A one-dimensional cluster A₂BC with contact forces

The real line holds two bosons A of mass 2, one particle B of mass 3 and one particle C of mass 1. H = Σpᵢ²/2mᵢ + Σgᵢⱼδ(xᵢ − xⱼ) over six pairs (ħ = 1), where g(AA) = −1, g(AB) = −2, g(AC) = 0 and g(BC) = −2. Is A₂BC stable, and where is the bottom E of its spectrum?

Decimal bounds, including those on the margin of stability, are rounded outwards (lower ones down, upper ones up). Percentages come from the printed bounds.

A pair of reduced mass μ has the cusp exp(−κ|x|), with κ = −μg: κ(AA) = 1 × 1 = 1, κ(AB) = 2 × 6/5 = 12/5, κ(AC) = 0 × 2/3 = 0 and κ(BC) = 2 × 3/4 = 3/2. So A₂ is bound at −½ × 1 × 1 = −1/2, AB is bound at −½ × 12/5 × 2 = −12/5 and BC is bound at −½ × 3/2 × 2 = −3/2.

Hall–Post: the internal kinetic energy is the sum of the pairs' relative ones with weights (mᵢ + mⱼ)/8, and each weight divides that pair's energy. That gives E ≥ −(1/2)/(1/2) − 2 × (12/5)/(5/8) − (3/2)/(1/2) = −292/25 = −11.6800.

Barta: E is at least the least Hψ/ψ of any positive ψ. The product ψ of the six cusps cancels every δ, and decays in each gap at the rate a = Σκ of the pairs spanning it. With vᵢ = −∂ᵢ ln ψ/mᵢ, the six orderings up to reflection have
ordering | a | v | Hψ/ψ = −Σ½mv² | probability, rounded to sum to 1
AABC | 17/5, 24/5, 3/2 | −17/10, −7/10, 11/10, 3/2 | −289/100 − 49/100 − 363/200 − 9/8 = −158/25 | 0.2931
AACB | 17/5, 24/5, 63/10 | −17/10, −7/10, −3/2, 21/10 | −289/100 − 49/100 − 9/8 − 1323/200 = −278/25 | 0.0698
ABAC | 17/5, 49/10, 3/2 | −17/10, −1/2, 17/10, 3/2 | −289/100 − 3/8 − 289/100 − 9/8 = −182/25 | 0.2871
ABCA | 17/5, 49/10, 17/5 | −17/10, −1/2, 3/2, 17/10 | −289/100 − 3/8 − 9/8 − 289/100 = −182/25 | 0.1267
ACAB | 17/5, 49/10, 63/10 | −17/10, −3/2, −7/10, 21/10 | −289/100 − 9/8 − 49/100 − 1323/200 = −278/25 | 0.0684
BAAC | 63/10, 49/10, 3/2 | −21/10, 7/10, 17/10, 3/2 | −1323/200 − 49/100 − 289/100 − 9/8 = −278/25 | 0.1549
The least value, in AACB, ACAB and BAAC, proves E ≥ −278/25 = −11.1200. The probabilities go as 1/Πa, and averaging with their unrounded values gives E ≤ −1178/145 ≤ −8.1241.

The v need not be a gradient. Squaring ∂ᵢ + mᵢvᵢ proves E ≥ −max Σ½mv² whenever the separation speeds of two neighbours, before and after their exchange, add up to at least −2g: 2 for AA, 4 for AB, 0 for AC and 4 for BC. The optimum rounds to this, with v reversed and negated in mirror images.
ordering | v | Σ½mv²
AABC | −1.87, −0.87, 1.13, 2.07 | 8.3116
AACB | −1.54, −0.54, −1.26, 1.8 | 8.317
ABAC | −2.01, −0.32, 1.68, 1.6 | 8.2961
ABCA | −1.97, −0.37, 1.63, 1.71 | 8.3388
ACAB | −1.47, −1.31, −0.59, 1.81 | 8.2812
BAAC | −1.8, 0.51, 1.51, 1.35 | 8.31145
In ABAC, for instance, AB has 1.69 + 2.31 = 4 with BAAC, BA has 2 + 2 = 4 with AABC and AC has −0.08 + 0.08 = 0 with ABCA. Hence E ≥ −8.3388.

For an upper bound, let the rate in a gap depend freely on the two groups that it separates: a = 3.6 for A–ABC, 5.9 for B–A₂C, 1.7 for C–A₂B, 5 for A₂–BC and 4.9 for AB–AC.
ordering | probability, rounded to sum to 1 | v | Σ½mv² | contacts Σga
AABC | 0.2698 | −1.8, −0.7, 1.1, 1.7 | 6.990 | −3.6 − 10 − 3.4 = −17
AACB | 0.0777 | −1.8, −0.7, −0.9, 59/30 | 9.937 | −3.6 − 11.8 = −15.4
ABAC | 0.2753 | −1.8, −13/30, 1.6, 1.7 | 7.527 | −7.2 − 9.8 = −17
ABCA | 0.1300 | −1.8, −13/30, 1.3, 1.8 | 7.607 | −7.2 − 9.8 = −17
ACAB | 0.0793 | −1.8, −1.3, −0.5, 59/30 | 10.14 | −11.8
BAAC | 0.1679 | −59/30, 0.5, 1.6, 1.7 | 10.06 | −11.8 − 4.9 = −16.7
The unrounded entries give E ≤ −8.2012, and sums of 3, 8 and 24 such functions, with identical particles told apart and then symmetrized, give −8.2149, −8.2388 and −8.2431 (1.1 s).

Against E ≤ −8.2431, relative gaps are 42% for Hall–Post, 35% for Barta and 0.80% for the unrounded v, whose bound is −8.3087 (20 ms). Uncertified, the optimum's multipliers (and the trial state) give probability 0.262 (0.271) to ABAC, 0.238 (0.255) to AABC and 0.195 (0.183) to BAAC, the trial state's three likeliest orderings, while ⟨δ⟩ is 2.02 (2.06) for AA, 2.84 (2.82) for AB, 1.06 (1.11) for AC and 1.61 (1.57) for BC.

The same bound on the fragments gives thresholds of at least −6.6442 for C + A₂B, at least −3.9975 for A + ABC, −12/5 for AB + AC, −2 for A₂ + BC and at least −0.5001 for B + A₂C. So A₂BC is stable, by at least 1.5989, or about 19% of |E|.